Intermediate Hamiltonians for a charge with two screening lengths in two dimensions

In the continuum in two dimensions, H = −½∇² + V(r) in atomic units, with V(r) = −(30e^(−r) + 10e^(−10r))/r. Bound the lowest level E with |m| = 1 and with |m| = 2, by splitting off a solvable Coulomb Hamiltonian H₀ and projecting the rest on N functions. Errors, in brackets, are relative to the binding energy.

Bounds are rounded outwards (lower ones down, upper ones up), and the Sturmians' κ and Z in the safe direction. Errors come from the printed numbers.

Write H = H₀ + W with W > 0. By Cauchy–Schwarz, W ≥ Σ|i⟩(B⁻¹)ᵢⱼ⟨j| for any N functions, where Bᵢⱼ = ⟨i|1/W|j⟩. Bazley takes H₀'s lowest eigenstates, so the levels are bounded below by those of an N×N matrix, but capped at the first level of H₀ that is left out. Ritz's upper bound uses ⟨i|W|j⟩ in place of B⁻¹. Integrals and eigenvalues are enclosed in interval arithmetic, and errors are measured from the middle of a validated node count's interval. The tables give that matrix's lowest eigenvalue, the cap, and the resulting bounds.

For |m| = 1, −255.460526 < E < −255.460525, and the next level is between −60.219 and −60.218. The base potential −40/r leaves W = 10(4 − 3e^(−r) − e^(−10r))/r. H₀'s levels begin −3200/9, −128 and −3200/49, and its first two reduced radial functions are r^(3/2) e^(−80r/3) and (1 − 32r/3)r^(3/2) e^(−16r). In the first, ⟨1/W⟩ ≈ 0.01008445, whose inverse 99.1626 replaces ⟨W⟩ ≈ 100.523. For N = 2, with normalized functions, B ≈ [[0.01008445, −0.0009062545], [−0.0009062545, 0.01494700]] and B⁻¹ ≈ [[99.7058, 6.04528], [6.04528, 67.2696]].
N | matrix's lowest | cap | lower | Ritz | lower, next level
1 | −256.393 | −128 | −256.40 (0.37%) | −255.03 (0.17%) | −128.0 (113%)
2 | −256.037 | −3200/49 | −256.04 (0.23%) | −255.30 (0.063%) | −65.4 (8.6%)
3 | −255.953 | −3200/81 | −255.96 (0.20%) | −255.34 (0.047%) | −60.66 (0.73%)
4 | −255.919 | −3200/121 | −255.92 (0.18%) | −255.361 (0.039%) | −60.61 (0.65%)
6 | −255.892 | −128/9 | −255.90 (0.17%) | −255.372 (0.035%) | −60.57 (0.58%)

Bound Coulomb states are not complete, but the Sturmians Sₙ, which are r^(3/2) e^(−κr) times Laguerre polynomials orthonormal in the weight 1/r, are. With a base −Z/r, they make H₀ + ½κ² diagonal, with entries κ(n + 1.5) − Z for n = 0, 1, …. Projecting W on Sₙ/r then proves E ≥ −½κ² if that diagonal plus B⁻¹ is positive, and no omitted entry is negative. Any Z ≥ 40 keeps W positive, and Z is taken about as large as the omitted entries allow. The Ritz column uses its own κ, at which −½κ² is its result. For N = 1, κ = 22.623 and Z = 56 give the entries −22.0655 and 0.5575, and B⁻¹ ≈ 22.06631 lifts the first to 0.00081. For N = 2, κ = 22.60399 and Z = 79 give the entries −45.094015, −22.490025 and 0.113965. Then B ≈ [[0.022102625, 0.0013081173], [0.0013081173, 0.021108099]], and the sum [[0.3160328, −2.814165], [−2.814165, 25.05956]] has determinant 0.00012.
N | κ | Z | lower | Sturmian Ritz | time
1 | 22.623 | 56 | −255.91 (0.18%) | −249.7 (2.3%) | 60 ms
2 | 22.60399 | 79 | −255.4702 (0.0038%) | −255.17 (0.11%) | 0.1 s
3 | 22.60359 | 101 | −255.46115 (0.00024%) | −255.442 (0.0073%) | 0.2 s
From below, two Sturmians beat the best result with six bound states.

For |m| = 2, −55.263287 < E < −55.263286, and the next level is between −16.2518 and −16.2517. With the base −40/r, H₀'s levels begin −128, −3200/49 and −3200/81, and its first two reduced radial functions are r^(5/2) e^(−16r) and (1 − 32r/7)r^(5/2) e^(−80r/7). In the first, ⟨1/W⟩ ≈ 0.01375036, whose inverse 72.7254 replaces ⟨W⟩ ≈ 74.9487. For N = 2, with normalized functions, B ≈ [[0.01375036, −0.001978945], [−0.001978945, 0.02039040]] and B⁻¹ ≈ [[73.7556, 7.15818], [7.15818, 49.7374]].
N | matrix's lowest | cap | lower | Ritz | lower, next level
1 | −55.2746 | −3200/49 | −65.4 (18%) | −53.0 (4.1%) | −65.4 (302%)
2 | −55.527 | −3200/81 | −55.53 (0.48%) | −54.91 (0.64%) | −39.6 (144%)
3 | −55.494 | −3200/121 | −55.50 (0.43%) | −55.05 (0.39%) | −26.5 (63%)
4 | −55.475 | −3200/169 | −55.48 (0.39%) | −55.10 (0.30%) | −19.0 (17%)
6 | −55.457 | −3200/289 | −55.46 (0.36%) | −55.13 (0.24%) | −16.347 (0.59%)
The cap sets the lower bound on E at N = 1.

The deeper base −89/r, tuned for N = 6, has the levels −633.68, −15842/49 and −15842/81. In its lowest state, ⟨1/W⟩ ≈ 0.001460178, whose inverse 684.848 replaces ⟨W⟩ ≈ 795.124. For N = 2, with normalized functions, B ≈ [[0.001460178, −0.0004324447], [−0.0004324447, 0.002936066]] and B⁻¹ ≈ [[716.084, 105.470], [105.470, 356.126]].
N | matrix's lowest | cap | lower | Ritz | lower, next level
1 | 51.2 | −15842/49 | −324 (486%) | 162 (393%) | −324 (1890%)
2 | −50.73 | −15842/81 | −196 (255%) | −47.8 (14%) | −196 (1110%)
3 | −55.3544 | −15842/121 | −131.0 (137%) | −54.92 (0.62%) | −131 (706%)
4 | −55.406 | −15842/169 | −93.8 (70%) | −55.07 (0.35%) | −93.8 (477%)
6 | −55.406 | −15842/289 | −55.41 (0.27%) | −55.08 (0.33%) | −54.9 (238%)
The cap sets the lower bound on E at N = 1, 2, 3 and 4.

With Sturmians, the entries are κ(n + 2.5) − Z. For N = 1, κ = 11.43 and Z = 40 give the entries −11.425 and 0.005, and B⁻¹ ≈ 13.1244 lifts the first to 1.7. For N = 2, κ = 10.527 and Z = 47.3 give the entries −20.9825, −10.4555 and 0.0715. Then B ≈ [[0.04658277, 0.007392422], [0.007392422, 0.04482172]], and the sum [[1.06163, −3.63573], [−3.63573, 12.4548]] has determinant 0.0039.
N | κ | Z | lower | Sturmian Ritz | time
1 | 11.43 | 40 | −65.4 (18%) | −48.9 (12%) | 70 ms
2 | 10.527 | 47.3 | −55.41 (0.27%) | −54.2 (1.9%) | 0.2 s
3 | 10.5156 | 57 | −55.289 (0.047%) | −55.06 (0.37%) | 0.3 s
4 | 10.5135 | 68 | −55.2669 (0.0065%) | −55.222 (0.075%) | 0.4 s
6 | 10.513175 | 89 | −55.26343 (0.00026%) | −55.2610 (0.0041%) | 0.7 s
From below, three Sturmians beat the best result with six bound states.